A Delsarte–Yudin test of a Reed–Solomon code of length 8 and dimension 3 over GF(7) as a ground state of 1/(r² + 2) on S⁴⁷

N = 343 classical particles lie on the unit sphere in ℝ⁴⁸, and r is the chord between two. The energy E sums 1/(r² + 2) over all 58653 pairs, and E₀ is its minimum. The candidate is the values of all polynomials of degree below 3 over GF(7) at 7 fixed points, followed by the coefficient of degree 2, with each symbol replaced by a vertex of a regular simplex in ℝ⁶ centred at 0 and the whole vector normalized.

Bounds are rounded outwards (lower ones down, upper ones up). Unlike other decimals, differences from a bound (also as percentages) use its printed value.

Words that differ in w places have the inner product 1 − (7/48)w. Any 3 symbols determine a word, so inclusion–exclusion counts its partners as 168 at w = 6, 48 at w = 7, 126 at w = 8.

With t = x·y = 1 − r²/2, a pair has f(t) = 1/(4 − 2t). The zonal polynomials of S⁴⁷ are P₁ = t, P₂ = (48t² − 1)/47, P₃ = (50t³ − 3t)/47, P₄ = (2600t⁴ − 300t² + 3)/2303, P₅ = (2808t⁵ − 520t³ + 15t)/2303, … Decimals are calculated from unrounded values, and then rounded.
t | partners n | f | P₂ | P₃ | P₄ | P₅
−1/6 | 126 | 3/13 | 1/141 | 29/5076 | −11/7614 | −1/5076
−1/48 | 48 | 24/97 | −1/48 | 73/55296 | 827/663552 | −473/3538944
1/8 | 168 | 4/15 | −1/188 | −71/12032 | −11/24064 | 79/192512
So E/N = ½ Σ n f = 270337/6305. The candidate's structure factors S_k = 1 + Σ n P_k are S₁ = 0, S₂ = 0, S₃ = 42875/54144, S₄ = 520429/649728, S₅ = 1.0377, so it's a 2-design. Any configuration's S_k are sums of squares, and for h = Σ c_k P_k,
2E/N = 343c₀ − h(1) + Σ n (f − h) + Σ_(k≥1) c_k S_k.
A bound needs h ≤ f and c₁, c₂, … ≥ 0.

Interpolating f at its own −1/6, −1/6, −1/48, −1/48, 1/8, 1/8 gives Newton coefficients 3/13, 18/169, 864/16393, 41472/1590121, 0.01390988, 0.007418605, and h = 0.2513218 + 0.1269184 P₁ + 0.06297772 P₂ + 0.0306775 P₃ + 0.01396374 P₄ + 0.006084419 P₅. It proves E₀/N ≥ 42.8557, and misses the candidate by (c₃S₃ + c₄S₄ + c₅S₅)/2 ≈ 0.0209.

In an ideal 3-design, the 342 partners would have Σt = −1, Σt² = 295/48, Σt³ = −1. Gauss quadrature puts them at the roots of 14112t² + 2256t − 247, that is at −0.2345, 0.0746, with weights 85.81, 256.19. Let h touch f nearby. The divided differences of f at −2/9, −2/9, 1/10, 1/10 are
order 0: 9/40, 9/40, 5/19, 5/19
order 1: 81/800, 9/76, 50/361
order 2: 81/1520, 45/722
order 3: 81/2888
Newton's products expand as
t + 2/9 = 2/9 + P₁
(t + 2/9)² = 91/1296 + (4/9) P₁ + (47/48) P₂
(t + 2/9)²(t − 1/10) = 29/12960 + (263/4050) P₁ + (1457/4320) P₂ + (47/50) P₃
So h = 0.2513045 + (36607/288800) P₁ + (14241/231040) P₂ + (3807/144400) P₃. The slack f − h = (81/2888)(t + 2/9)²(t − 1/10)²/(2 − t) is nonnegative on [−1, 1). Hence E₀/N ≥ (343c₀ − h(1))/2 ≈ (343 × 0.2513045 − 134599/288800)/2, and
42.8656 ≤ E₀/N ≤ 42.8767.

These bounds differ by 0.0111, which is 11% of the 0.0995 saved over random positions. Of the slack, 1.6% comes from t = −1/6, 1.8% from t = −1/48, 0.9% from t = 1/8 and 95.7% from S₃.

Lower degrees give 42.68 (degree 1, contacts at −0.003) and 42.816 (degree 2, contacts at −1, 0.015).